A waveguide of width 3 with two bulges

x | 0 | 2 | 3 | 5 | 6 | 12 | 18
ceiling | 3 | 6 | 3 | 1 | 4 | 2 | 3
floor | 0 | 0 | 0 | 0 | 0 | 0 | 0

Two hard walls run straight between these heights, and level beyond them. Bound the eigenvalues λₙ of −∇² below the continuum.

Bounds are rounded outwards (lower ones down, upper ones up), and all levels with the potential V are rounded down. Gaps and percentages come from the printed numbers, and those over 300% keep two significant digits.

The continuum's edge is π²/9 = 1.096623. A cross-section of width w costs at least V = π²/w², so the lowest level of −f″ + Vf is a lower bound. Trial states f(x) times the local transverse ground state instead see W = V + (π²(a² + ab + b²)/3 + (a − b)²/4)/w², where a and b are the floor's and ceiling's slopes. So every level of −f″ + Wf is an upper bound (Born–Huang).

x | w | a, b | Ww²
0 to 2 | 3 to 6 | 0, 3/2 | 7π²/4 + 9/16 = 17.83
2 to 3 | 6 to 3 | 0, −3 | 4π² + 9/4 = 41.73
3 to 5 | 3 to 1 | 0, −1 | 4π²/3 + 1/4 = 13.41
5 to 6 | 1 to 4 | 0, 3 | 4π² + 9/4 = 41.73
6 to 12 | 4 to 2 | 0, −1/3 | 28π²/27 + 1/36 = 10.26
12 to 18 | 2 to 3 | 0, 1/6 | 109π²/108 + 1/144 = 9.968

At the energy edge − κ², the solution that decays on the left starts with f′/f = κ. By Sturm, a level lies lower exactly if f has a node or ends with f′/f < −κ. In unit steps, integrate with each step's least V at κ = 0.65, and with its largest W at κ = 0. The integration carries unrounded values.

to x | w there | least V | f′/f | largest W | f′/f
1 | 9/2 | 0.487 | 0.266 | 1.982 | 0.692
2 | 6 | 0.274 | −0.151 | 0.881 | 0.263
3 | 3 | 0.274 | −0.744 | 4.636 | 1.817
4 | 2 | 1.097 | −1.080 | 3.352 | 1.516
5 | 1 | 2.467 | 0.293 | 13.409 | 3.506
6 | 4 | 0.617 | 0.180 | 41.728 | 6.4
7 | 11/3 | 0.617 | 0.103 | 0.763 | 0.732
8 | 10/3 | 0.734 | 0.147 | 0.924 | 0.309
9 | 3 | 0.888 | 0.305 | 1.140 | 0.270
10 | 8/3 | 1.097 | 0.534 | 1.443 | 0.468
11 | 7/3 | 1.388 | 0.777 | 1.885 | 0.799
12 | 2 | 1.813 | 1.028 | 2.566 | 1.169
13 | 13/6 | 2.102 | 1.179 | 2.492 | 1.180
14 | 7/3 | 1.813 | 1.080 | 2.123 | 1.034
15 | 5/2 | 1.579 | 0.969 | 1.831 | 0.886
16 | 8/3 | 1.388 | 0.867 | 1.595 | 0.746
17 | 17/6 | 1.229 | 0.771 | 1.402 | 0.610
18 | 3 | 1.097 | 0.681 | 1.242 | 0.473

The first ends above −0.65 with no node, so no level is below 0.6741. The second fails to show binding. These and finer steps give these levels, where with V only the first is a bound:

step | levels with V | with W
1 | 0.6770, 0.9585 | unbound
1/4 | 0.7850, 1.08823 | unbound
1/32 | 0.8266 | unbound

Cutting off a lead 1.5 widths down with a Robin wall of coefficient κ leaves a tail that costs at least its threshold minus κ². So λₙ is at least the smaller of that and the cut region's n-th level, which finite elements bound by Lehmann–Goerisch. The same functions, with tails that decay at the rate κ, give upper bounds. Binding is the edge minus the upper bound.

n | κ | lower | upper | binding/edge | gap/binding
1 | 0.2664 | 1.02559 | 1.02563 | 6.47% | 0.056%

Neumann cuts at x = 0 and 18 leave level 2 at or above 1.227, so exactly one level lies below the edge. Of the binding energy of λ₁, in steps of 1/32, V gives 380%, and W gives nothing.